How a Zeeman field on C4 polarizes the rest of 3-fluorofuran

3-Fluorofuran, C₄H₃FO, is the planar ring O–CH–C(F)–CH–CH, numbered 1 to 5 in that order, with F6 on C3. The ring atoms lie on a circle in the yz plane, with z pointing from its centre to O1 and numbers increasing from +z towards +y, and outside bonds are radial. It has O1–C2 = 1.35, C2–C3 = 1.37, C3–C4 = 1.42, C4–C5 = 1.38, C5–O1 = 1.34, C3–F6 = 1.33 and C–H = 1.09 Å. Ĥ is the Coulomb Hamiltonian of 8 π electrons (36 more are frozen) in 6 orbitals: π₁² π₂² π₃² π₄² of Hartree–Fock (RHF) in cc-pVDZ, and the 2 virtual π combinations closest to the STO-3G space. Its rounded integrals define a finite-basis problem, not the continuum one. Energies are in Eh, with totals counted from E(RHF) = −327.483 Eh. The Fock levels are π₁ −0.703 (76% on F6), π₂ −0.646 (59% on O1), π₃ −0.398 (39% on C4), π₄ −0.325 (40% on C2), π₅ 0.237 (34% on C5) and π₆ 0.341 (37% on C3). Percentages are uncertified weights of orbitals on atoms and, below, of vectors in excitations i → a of the RHF determinant (only the largest are listed).

ψ is the lowest of 105 ¹A′ states (in Cs), with energy E₀. Let O_b be the π spin S_z on atom b, in Löwdin-orthogonalized projections of the valence STO-3G functions. Adding −εO_a to Ĥ, where a is C4, changes ⟨O_b⟩ by εR_b to first order. Bound R_b, first when b is F6. Bounds are rounded outwards. Widths are taken from the printed bounds; other table entries, intermediate steps and diagnostics use unrounded values.

As an exception, the self-response's ratio to the uncoupled one comes from the printed numbers. Its range is rounded outwards.

R_b = 2⟨f|K⁻¹|g⟩, where K = Ĥ − E₀, and f and g are O_aψ and O_bψ, both triplets. An untimed diagonalization, then verified, supplies ψ and the gap in K ⪰ Δ for each symmetry in which f has a part:
symmetry | states | lowest state | Δ | f consists of | ‖f‖ | ‖g‖ | ⟨f, g⟩
³A′ | 105 | 85% π₄ → π₅ | 0.194 | 48% π₃ → π₆ and 17% π₃ → π₅ | 0.3967 | 0.118 | −0.0022

For any x and y, with residuals r = f − Kx and s = g − Ky, J = ⟨f, y⟩ + ⟨x, s⟩ is off by ⟨r|K⁻¹|s⟩. As ‖2K⁻¹ − 1/Δ‖ ≤ 1/Δ, R_b lies in 2J + (⟨r, s⟩ ± ‖r‖‖s‖)/Δ (Barnsley–Robinson). With x = y = 0 this is (−0.002220 ± 0.3967×0.1180)/0.194 ≈ [−0.26, 0.23]. Taking x = f/ω, with f's mean excitation energy ω = 0.291, and y likewise, gives −0.0173 + (0.0003239 ± 0.1459×0.01955)/0.194 ≈ [−0.031, 0.000]. Later rows make J stationary in larger spaces: the span of O_cψ over all atoms c, or excitations of the determinant. Widths are relative to the uncertified R_b = −0.0189.
x and y | dimension | ms | 2J | centre shift | ± | R_b | relative width | R_a
x = y = 0 | 0 | 0.6 | 0 | −0.011 | 0.241 | [−0.26, 0.23] | 2590% | [0.00, 1.63]
x ∝ f, y ∝ g | 1 | 0.6 | −0.0173 | 0.0017 | 0.0147 | [−0.031, 0.000] | 164% | [1.08, 1.31]
span of all O_cψ | 5 | 1 | −0.0169 | −0.0031 | 0.008 | [−0.029, −0.011] | 95% | [1.13, 1.31]
singles | 8 | 0.7 | −0.017 | −0.007 | 0.082 | [−0.11, 0.06] | 899% | [0.98, 1.87]
up to doubles | 42 | 0.8 | −0.014 | −0.01 | 0.066 | [−0.10, 0.05] | 794% | [1.03, 1.79]
up to triples | 90 | 0.9 | −0.018901 | 0.00003 | 0.000472 | [−0.01935, −0.01839] | 5.1% | [1.1853, 1.1870]

The 5 vectors made from the correlated ψ give an interval 8.3 times narrower than the 42 excitations of the determinant.

For all atoms, beside the uncertified sum over uncoupled RHF orbitals:
b | bonds from C4 | ⟨f, g⟩ | uncoupled | x ∝ f, y ∝ g | span of all O_cψ | up to triples | first of all the trial spaces to fix the sign
C4 | 0 | 0.1574 | 0.349 | [1.08, 1.31] | [1.13, 1.31] | [1.1853, 1.1870] | x ∝ f, y ∝ g
C3 | 1 | −0.0424 | −0.067 | [−0.45, −0.14] | [−0.41, −0.23] | [−0.2971, −0.2950] | x ∝ f, y ∝ g
C5 | 1 | −0.1166 | −0.244 | [−1.17, −0.87] | [−1.18, −0.94] | [−1.0256, −1.0229] | x ∝ f, y ∝ g
O1 | 2 | −0.0094 | −0.035 | [−0.144, −0.051] | [−0.136, −0.066] | [−0.1008, −0.0989] | x ∝ f, y ∝ g
C2 | 2 | 0.0133 | 0.001 | [0.08, 0.39] | [0.16, 0.40] | [0.2516, 0.2540] | x ∝ f, y ∝ g
F6 | 2 | −0.0022 | −0.005 | [−0.031, 0.000] | [−0.029, −0.011] | [−0.01935, −0.01839] | span of all O_cψ

Alternation of the sign with the number of bonds provably fails at O1 and F6. By the best bounds on R_a, the self-response is 3.39 to 3.41 times the uncoupled one.